Order of two Bloch levels at M in a simple cubic lattice with space group P4̄3m

A particle in the infinite continuum has H = −∇² + V, with

V = 0.1 C₁ + 0.2 C₂ + 0.05 C₃
C₁ = cos x + cos y + cos z
C₂ = sin x sin y sin z
C₃ = cos 2x + cos 2y + cos 2z

Lengths are in units of a/2π and energies of (2πħ/a)²/2m, for a cube of side a. Reciprocal vectors G = (h, j, l) have integer entries, and |G|² = h² + j² + l².

At Bloch vector k = (1/2, 1/2, 0), sector A is even under (x, y, z) → (y, x, z), and odd under (−y, −x, z). Sector B is even under (−y, −x, z) and (−x, y, −z). Bound their lowest levels, E_A and E_B, and Δ = E_B − E_A.

Bounds are rounded outwards (lower ones down, upper ones up), and each term in a sum's upper bound is rounded up. Percentages, and bounds on Δ for this V, come from the printed numbers.

Term by term V ≥ −(0.1×3 + 0.2×1 + 0.05×3) = −0.65, and subdividing the cell proves V ≥ v = −0.388.

Sector A has symmetrized waves of kinetic energy 0.5, 1.5, 1.5, …, of which nine are needed.

function | kinetic energy t | mean square
f₁ = sin(x/2 + y/2) | 0.5 | 1/2
f₂ = sin(x/2 + y/2) sin z | 1.5 | 1/4
f₃ = sin(x/2 + y/2) cos z | 1.5 | 1/4
f₄ = sin(3x/2 + y/2) + sin(x/2 + 3y/2) | 2.5 | 1
f₅ = sin(3x/2 − y/2) − sin(x/2 − 3y/2) | 2.5 | 1
f₆ = sin(3x/2 − y/2) sin z − sin(x/2 − 3y/2) sin z | 3.5 | 1/2
f₇ = sin(x/2 + y/2) cos 2z | 4.5 | 1/4
f₈ = sin(3x/2 + 3y/2) sin z | 5.5 | 1/4
f₉ = sin(5x/2 + y/2) + sin(x/2 + 5y/2) | 6.5 | 1

C₁f₁ = f₃ + (1/2) f₄
C₂f₁ = (1/4) f₂ + (1/4) f₆ − (1/4) f₈
C₃f₁ = −(1/2) f₅ + f₇ + (1/2) f₉
Vf₁ = 0.05 f₂ + 0.1 f₃ + 0.05 f₄ − 0.025 f₅ + 0.05 f₆ + 0.05 f₇ − 0.05 f₈ + 0.025 f₉

So f₁ has energy θ = 0.5, and squared couplings (after normalization) w₂ = 0.05²/2 = 0.00125, w₃ = 0.1²/2 = 0.005, w₄ = 0.05²×2 = 0.005, w₅ = 0.025²×2 = 0.00125, w₆ = 0.05² = 0.0025, w₇ = 0.05²/2 = 0.00125, w₈ = 0.05²/2 = 0.00125 and w₉ = 0.025²×2 = 0.00125. Orthogonal to f₁, H ≥ t + v ≥ 1.5 − 0.388 = 1.112. By the Schur complement, any E below 1.112 with Σ w/(t + v − E) ≤ θ − E is a lower bound. At E = 0.484 the sum is 0.00625/0.628 + 0.00625/1.628 + 0.0025/2.628 + 0.00125/3.628 + 0.00125/4.628 + 0.00125/5.628 ≤ 0.0100 + 0.0039 + 0.0010 + 0.0004 + 0.0003 + 0.0003 = 0.0159, and θ − E = 0.016, so E_A ≥ 0.484. Temple's inequality, with variance Σw = 0.01875 and the second level at least 1.112, gives 0.5 − 0.01875/0.612 ≥ 0.469. V averages 0.025 in f₃, so f₁ + u f₃ has energy (0.5 + 0.1 u + 0.7625 u²)/(1 + 0.5 u²), and u = −0.097 gives E_A ≤ 0.496.

Sector B starts at t = 0.5, 1.5, 1.5, …, of which eight are needed.

function | t | mean square
g₁ = cos(x/2) cos(y/2) | 0.5 | 1/4
g₂ = cos(x/2) cos(y/2) cos z | 1.5 | 1/8
g₃ = sin(x/2) sin(y/2) sin z | 1.5 | 1/8
g₄ = cos(3x/2) cos(y/2) + cos(x/2) cos(3y/2) | 2.5 | 1/2
g₅ = sin(3x/2) sin(y/2) sin z + sin(x/2) sin(3y/2) sin z | 3.5 | 1/4
g₆ = cos(x/2) cos(y/2) cos 2z | 4.5 | 1/8
g₇ = sin(3x/2) sin(3y/2) sin z | 5.5 | 1/8
g₈ = cos(5x/2) cos(y/2) + cos(x/2) cos(5y/2) | 6.5 | 1/2

C₁g₁ = g₁ + g₂ + (1/2) g₄
C₂g₁ = (1/4) g₃ + (1/4) g₅ + (1/4) g₇
C₃g₁ = (1/2) g₄ + g₆ + (1/2) g₈
Vg₁ = 0.1 g₁ + 0.1 g₂ + 0.05 g₃ + 0.075 g₄ + 0.05 g₅ + 0.05 g₆ + 0.05 g₇ + 0.025 g₈

Here θ = 0.5 + 0.1 = 0.6, and w₂ = 0.1²/2 = 0.005, w₃ = 0.05²/2 = 0.00125, w₄ = 0.075²×2 = 0.01125, w₅ = 0.05² = 0.0025, w₆ = 0.05²/2 = 0.00125, w₇ = 0.05²/2 = 0.00125 and w₈ = 0.025²×2 = 0.00125. E must stay below 1.5 − 0.388 = 1.112. At E = 0.578 the sum is 0.00625/0.534 + 0.01125/1.534 + 0.0025/2.534 + 0.00125/3.534 + 0.00125/4.534 + 0.00125/5.534 ≤ 0.0118 + 0.0074 + 0.0010 + 0.0004 + 0.0003 + 0.0003 = 0.0212, and θ − E = 0.022, so E_B ≥ 0.578. Temple's inequality, with variance Σw = 0.02375, gives 0.6 − 0.02375/0.512 ≥ 0.553. V averages 0.05 in g₄, so g₁ + u g₄ has energy (0.6 + 0.3 u + 5.1 u²)/(1 + 2 u²), and u = −0.038 gives E_B ≤ 0.595.

So far 0.082 ≤ Δ ≤ 0.111, which already puts A lower. Now let P project on a sector's n functions of least kinetic energy, listed above or not. Ritz's upper bound ignores the rest. Schur's lower bound keeps the couplings to them, but lowers V to −0.388 among them. Aronszajn's lowers W = V + 0.388 ≥ 0 to WP(PWP)⁻¹PW, and also bounds the second level, which Temple's inequality needs.

sector | n | Ritz (upper) | Schur | Aronszajn | Temple | (upper − best lower)/splitting | time
A | 1 | 0.500 | 0.484 | 0.485 | 0.469 | 15% | 4 ms
A | 3 | 0.4939 | 0.4881 | 0.4882 | 0.4809 | 5.9% | 5 ms
A | 9 | 0.48973 | 0.48892 | 0.48892 | 0.48603 | 0.84% | 5 ms
A | 20 | 0.4889827 | 0.4889775 | 0.4889775 | 0.4889424 | 0.0054% | 6 ms
A | 49 | 0.48897781 | 0.48897773 | 0.48897773 | 0.48897690 | 8.3×10⁻⁵% | 11 ms
B | 1 | 0.600 | 0.579 | 0.579 | 0.553 | 22% | 5 ms
B | 3 | 0.5936 | 0.5841 | 0.5843 | 0.5708 | 9.6% | 5 ms
B | 9 | 0.58639 | 0.58590 | 0.58590 | 0.58334 | 0.51% | 5 ms
B | 23 | 0.58593496 | 0.58593440 | 0.58593440 | 0.58592721 | 0.00058% | 6 ms

Hence 0.09695659 ≤ Δ ≤ 0.09695723, and A is lower. Among all the levels at this k (uncertified), E_A is shared by bands 2 and 3 and E_B is band 4.

First-order perturbation theory gives Δ = 0.1. Second order gives 0.5 − 0.00625/1 − 0.00625/2 − 0.0025/3 − 0.00125/4 − 0.00125/5 − 0.00125/6 ≈ 0.4890208 for A, which is provably too high, by about 0.044% of |Δ|. For B it gives 0.6 − 0.00625/1 − 0.01125/2 − 0.0025/3 − 0.00125/4 − 0.00125/5 − 0.00125/6 ≈ 0.5865208, which is provably too high, by about 0.60% of |Δ|.

With λV in place of V, the two unrounded second-order sums predict Δ ≈ 0.1 λ − 0.0025 λ².

λ | predicted | certified Δ
−1 | −0.103 | [−0.103, −0.102]
0.25 | 0.0248 | [0.0248, 0.0249]
0.5 | 0.0494 | [0.0493, 0.0494]
1 | 0.0975 | [0.0969, 0.0970]
2 | 0.190 | [0.184, 0.185]
4 | 0.360 | [0.287, 0.288]